A quadrilateral in the magnetic field B = 2

The vertices are (0, 0), (4, 0), (8, 1) and (0, 2). Bound the lowest eigenvalue λ₁ of the continuum (−i∇ − A)², with curl A = B and hard walls.

Bounds, including that on |A|, are rounded outwards (lower ones down, upper ones up). Percentages come from the printed bounds.

The flux is 2×10/2π = 3.18 quanta. Take A = B(−0.9y + 0.9, 0.1x − 0.2).

corner | A/B | squared
(0, 0) | (0.9, −0.2) | 0.85
(4, 0) | (0.9, 0.2) | 0.85
(8, 1) | (0, 0.6) | 0.36
(0, 2) | (−0.9, −0.2) | 0.85

So |A| ≤ 0.922B, and by the triangle inequality no √λₙ moves faster than 0.922 per unit of B. If the bound so carried for level n exceeds Ritz value n − 1, Lehmann–Goerisch restores tight lower bounds below n. Each step thus spends at least one level. At B = 0, where Lehmann–Goerisch starts the chain from Liu's bound on a higher level, 3.7612 ≤ λ₁ ≤ 3.7613. Each row carries one bound to the next field, checks it against the Ritz value below it, and encloses λ₁ there.

at the old B | new B | carried bound | Ritz | λ₁
λ₁₆ ≥ 29.08 | 0.12 | (√29.08 − 0.11064)² ≥ 27.89 | λ₁₅ ≤ 27.37 | 3.762 to 3.763
λ₁₅ ≥ 27.12 | 0.28 | (√27.12 − 0.14752)² ≥ 25.60 | λ₁₄ ≤ 25.39 | 3.767 to 3.768
λ₁₃ ≥ 24.96 | 0.64 | (√24.96 − 0.33192)² ≥ 21.75 | λ₁₂ ≤ 21.65 | 3.795 to 3.796
λ₁₁ ≥ 21.17 | 0.94 | (√21.17 − 0.2766)² ≥ 18.70 | λ₁₀ ≤ 18.57 | 3.835 to 3.836
λ₁₀ ≥ 18.52 | 1.04 | (√18.52 − 0.0922)² ≥ 17.73 | λ₉ ≤ 17.67 | 3.852 to 3.853
λ₉ ≥ 17.61 | 1.24 | (√17.61 − 0.1844)² ≥ 16.09 | λ₈ ≤ 16.01 | 3.890 to 3.891
λ₈ ≥ 15.97 | 1.44 | (√15.97 − 0.1844)² ≥ 14.53 | λ₇ ≤ 14.43 | 3.934 to 3.935
λ₇ ≥ 14.40 | 1.56 | (√14.40 − 0.11064)² ≥ 13.57 | λ₆ ≤ 13.49 | 3.964 to 3.965
λ₆ ≥ 13.48 | 1.86 | (√13.48 − 0.2766)² ≥ 11.52 | λ₅ ≤ 11.47 | 4.049 to 4.050
λ₅ ≥ 11.45 | 2 | (√11.45 − 0.12908)² ≥ 10.59 | λ₄ ≤ 9.096 | 4.09387 to 4.09389

After 10 steps with 706 quintic functions (3.2 s), 4.09387 ≤ λ₁ ≤ 4.09389, a width of 0.0060% of the magnetic shift, which is about 4.09389 − 3.7612 = 0.33269. Also 5.360 ≤ λ₂ ≤ 5.361 and 7.023 ≤ λ₃ ≤ 7.025. The Landau bound λ₁ ≥ B reaches 49% of λ₁, and the diamagnetic bound, which is the field-free 3.7612, reaches 92%. Uncertified, the field-free state has the position covariance C ≈ [0.651, −0.035; −0.035, 0.103], so its shift B² det C/tr C ≈ 0.349 in the best linear gauge is 1.05 times the true one.